Closed-walk bounds for the Γ-matrix Kitaev model on a 1/3-depleted simple cubic lattice, K = (3, 3, 2)

Spins 3/2, each with five anticommuting Hermitian matrices Γ that square to 1, sit on an infinite simple cubic lattice with 1/3 of its sites removed. Its 3D cell has four sites (A1, A2, B1, B2), and A2(−1,0,0) is A2 shifted by (−1,0,0) cells. Each cell's seven bonds form three symmetry classes:
class 1, K₁ = 3: A1–A2, A1–A2(−1,0,0), A1–A2(0,−1,0), A1–A2(−1,−1,0) (making sheets)
class 2, K₂ = 3: A1–B1, A2–B2(0,0,−1) (making dimers)
class 3, K₃ = 2: B1–B2 (making dimers)
A site uses a different Γ for each of its bonds in H = Σ K ΓᵢΓⱼ. Bound the ground-state energy per site, e, without assuming a flux sector.

Bounds are rounded outwards (lower ones down, upper ones up). Gaps come from the printed bounds.

Kitaev's mapping turns H into free Majorana fermions with conserved bond signs uᵢⱼ = −uⱼᵢ = ±1. For the best signs, e = −⟨|ε|⟩/2, averaged over the eigenvalues ε of Mᵢⱼ = iKuᵢⱼ. Row sums show |ε| ≤ 15. The moments μₙ = ⟨εⁿ⟩ count closed walks, and odd loops cancel against their reverses. Let w₁, w₂ be the mean product of iu around these loops, from −1 (π flux) to 1:
w₁: A1–A2–A1(1,0,0)–A2(0,−1,0), two squares a cell
w₂: A1–A2(−1,0,0)–A1(0,1,0)–A2–A1(1,0,0)–A2(0,−1,0), four hexagons a cell
With ΣK² = 45 at A1 and 13 at B1,
  μ₂ = 29
  μ₄ = 1943 + 324w₁
  μ₆ = 165461 + 69984w₁ + 8748w₂
  μ₈ = 15603923 + 11010816w₁ + 2624400w₂ + 577368v
where −1 ≤ v ≤ 1 averages the 18 further loops a cell that 8 steps can trace.

Cauchy–Schwarz gives e ≥ −√μ₂/2 ≥ −2.6926. An even polynomial that touches t = |ε| from above at 7/2 and 9 uses more:
  2980719 + 359503t² − 3488t⁴ + 16t⁶ − 1968750t = (2t − 7)²(t − 9)²(751 + 100t + 4t²) ≥ 0.
Averaging gives 1968750⟨|ε|⟩ ≤ 9276498 − 10368w₁ + 139968w₂, which is at most 9426834, at w₁ = −1 and w₂ = 1. So e ≥ −523713/218750 > −2.3942.

For a trial sector, take u = 1 along each bond as listed, but −1 on A1–A2(0,−1,0) and A1–B1, repeated in every cell. Then w₁ = −1 and w₂ = 1, and this sector has μ₄ = 1619 and μ₆ = 104225. Hölder's inequality gives e ≤ −√(μ₂³/μ₄)/2 ≤ −1.9406, and polynomials under |ε| of degree 8, 12 and 32 give −2.1085, −2.1993 and −2.2694. An uncertified band sum is −2.2825.

Any even polynomial above |ε| on [0, 15] bounds e from below once every loop is given its worst flux. A linear program picks one of each degree, and Sturm's theorem checks it. The last two columns describe the uncertified optimum, and like the gap they use the loop relations.
degree | loop types | e ≥ | with loop relations | relative gap to −2.2694 | touches at t | w₁, w₂
2 | 0 | −2.6926 | −2.6926 | 19% | 5.4 | –
4 | 1 | −2.6008 | −2.6008 | 15% | 5.0, 15.0 | −1
6 | 2 | −2.3922 | −2.3922 | 5.4% | 3.4, 9.0 | −0.50, 1
8 | 6 | −2.3788 | −2.3622 | 4.1% | 2.9, 8.4, 15.0 | −0.68, 1
10 | 18 | −2.3597 | −2.3282 | 2.6% | 2.4, 7.5, 10.4 | −0.89, 1
12 | 63 | −2.3547 | −2.3206 | 2.3% | 2.2, 7.2, 9.8, 15.0 | −0.89, 1
The 3694 loop relations at degree 12 are among the linear inequalities that follow when two loops' signs fix that of a third.

The best lower bound is the table's entry for degree 12 with loop relations, from a separate polynomial that isn't printed. So −2.3206 ≤ e ≤ −2.2694. At degree 12 with the loop relations, w₁ ≥ 0.74 would force e ≥ −2.2689, so over 13% of those squares have π flux. The 0.0512 between the bounds is too wide for this energy argument to fix the sign of w₁ or w₂.